Making a bootstrap see the offset charge of two capacitively coupled Josephson junctions

Superconducting islands 1 and 2 and the ground, 0, are joined by the junctions 1–2 and 2–0 (area 0.5). A junction of the default area, 1, has capacitance C and Josephson energy 1, in units of e²/2C. A further capacitance C joins each of 1–0 and 2–0. H = 4(n − g)ᵀc⁻¹(n − g) + V, where c is the capacitance matrix in units of C, nⱼ = −i ∂/∂φⱼ counts Cooper pairs, with no cut-off, the offset charges are g = (0.4, 0.5), and
  V = −0.5 cos φ₂ − cos(φ₁ − φ₂).
Bound the ground energy E₀.

Bounds, including those on the charging energy, ε and the shift, are rounded outwards (lower ones down, upper ones up). Gaps and percentages come from the printed numbers.

Here c = [2, −1; −1, 2.5], so the charging energy at g = 0 is 2.5n₁² + 2n₁n₂ + 2n₂². With the offsets it is 2.5n₁² + 2n₁n₂ + 2n₂² − 3n₁ − 2.8n₂ + 1.3. With uⱼ = exp(iφⱼ), n − g has the same commutators as n, so squares alone can't prove more than the ground energy at g = 0. But charges are integers, which makes each of these products P nonnegative:
  n₁(n₁ − 1), n₂(n₂ − 1), (n₁ + n₂)(n₁ + n₂ − 1), (n₁ − n₂)(n₁ − n₂ + 1)

Subtracting
  n₁(n₁ − 1) + 0.5n₂(n₂ − 1) + 0.1(n₁ + n₂)(n₁ + n₂ − 1)
leaves the charging energy 1.4n₁² + 1.8n₁n₂ + 1.4n₂² − 1.9n₁ − 2.2n₂ + 1.3, which is at least 0.3639 for all real n. Its offset can only raise the energy, so E₀ ≥ 0.3639 + min ε, where ε is the local energy of any exp F under 1.4n₁² + 1.8n₁n₂ + 1.4n₂² + V. Take
  F = 0.25 cos φ₂ + 0.53 cos(φ₁ − φ₂)
  ∂₁F = −0.53 sin(φ₁ − φ₂)
  ∂₂F = −0.25 sin φ₂ + 0.53 sin(φ₁ − φ₂)
  ε = −0.1842 − 0.06625 cos φ₁ − 0.15 cos φ₂ − 0.47 cos(φ₁ − φ₂) + 0.04375 cos 2φ₂ + 0.06625 cos(φ₁ − 2φ₂) + 0.14045 cos(2φ₁ − 2φ₂)
A sum of squares proves ε ≥ −0.7, so E₀ ≥ −0.3361. With more harmonics,
  F = 0.06 cos φ₁ + 0.31 cos φ₂ + 0.7 cos(φ₁ − φ₂) − 0.01 cos 2φ₂ − 0.01 cos(φ₁ − 2φ₂) − 0.03 cos(2φ₁ − 2φ₂)
  ε = −0.31704 − 0.02578 cos φ₁ − 0.06782 cos φ₂ + 0.00192 cos 2φ₁ + 0.02374 cos(φ₁ + φ₂) − 0.26885 cos(φ₁ − φ₂) + 0.01103 cos 2φ₂ + 0.0303 cos(2φ₁ − φ₂) − 0.00108 cos(φ₁ + 2φ₂) + 0.07738 cos(φ₁ − 2φ₂) − 0.00868 cos 3φ₂ + 0.12524 cos(2φ₁ − 2φ₂) − 0.01289 cos(φ₁ − 3φ₂) + 0.00028 cos 4φ₂ − 0.0018 cos(3φ₁ − 2φ₂) − 0.0198 cos(2φ₁ − 3φ₂) + 0.00038 cos(φ₁ − 4φ₂) − 0.042 cos(3φ₁ − 3φ₂) + 0.00077 cos(2φ₁ − 4φ₂) + 0.0009 cos(3φ₁ − 4φ₂) + 0.0018 cos(4φ₁ − 4φ₂)
Now ε ≥ −0.56, so E₀ ≥ −0.1961. On the charge states (−1, 2), (0, 0), (0, 1), (1, 0), (1, 1),
  H = [5.2, 0, −0.5, 0, 0; 0, 1.3, −0.25, 0, 0; −0.5, −0.25, 0.5, −0.5, 0; 0, 0, −0.5, 0.8, −0.25; 0, 0, 0, −0.25, 2],
and the vector (0.1, 0.2, 1, 0.7, 0.09) gives E₀ ≤ 0.053.

Level L imposes ⟨O†O⟩ ≥ 0 on products of up to L of V's exponentials, or up to L − 1 and one charge, and ⟨O†PO⟩ ≥ 0 on products of up to L − 1. The duals are checked exactly. The gap is the distance to the best upper bound, relative to the shift E₀(g) − E₀(0) ≈ 0.255.

L | free moments | lower bound without P | with P | gap | seconds
1 | 15 | −0.42 | −0.2501 | 1.0 | 0.02
2 | 67 | −0.2564 | −0.0033 | 0.029 | 0.1
3 | 167 | −0.25080 | 0.00388 | 9.8×10⁻⁴ | 2
4 | 315 | −0.250655 | 0.004113 | 7.1×10⁻⁵ | 18

A trial state with all |nⱼ| ≤ 15 gives E₀ ≤ 0.004131. At g = 0, the last bound without P and a similar trial state put E₀(0) in [−0.250655, −0.250650], so the shift lies in [0.254763, 0.254786]. At level 2 the heaviest term with P is about 1.0 O†PO, with P = n₁(n₁ − 1) and O ≈ 1 + 0.1u₂ − 0.1u₂⁻¹ − 0.1u₁u₂⁻¹ − 0.1u₁⁻¹u₂, rounded to tenths and without any smaller terms.

kept at level 2 (selected cases) | lower bound | part of the full gain
no P | −0.2564 | 0%
only ⟨P⟩ ≥ 0 | −0.1126 | 56.8%
only single islands' P | −0.0162 | 94.9%
only P = n₁(n₁ − 1) | −0.0597 | 77.7%
only P = n₂(n₂ − 1) | −0.1046 | 60.0%
only P = (n₁ + n₂)(n₁ + n₂ − 1) | −0.2426 | 5.5%
everything | −0.0033 | 100%

The last optimum without P has ⟨n⟩ = g, and its least ⟨P⟩ is ⟨n₁(n₁ − 1)⟩ = −0.17, which no integer charge allows.

As the first offset varies:

g₁ | E₀, from level 2 and a trial state
0 | [0.010, 0.024]
0.1 | [0.002, 0.017]
0.2 | [−0.009, 0.005]
0.3 | [−0.010, 0.001]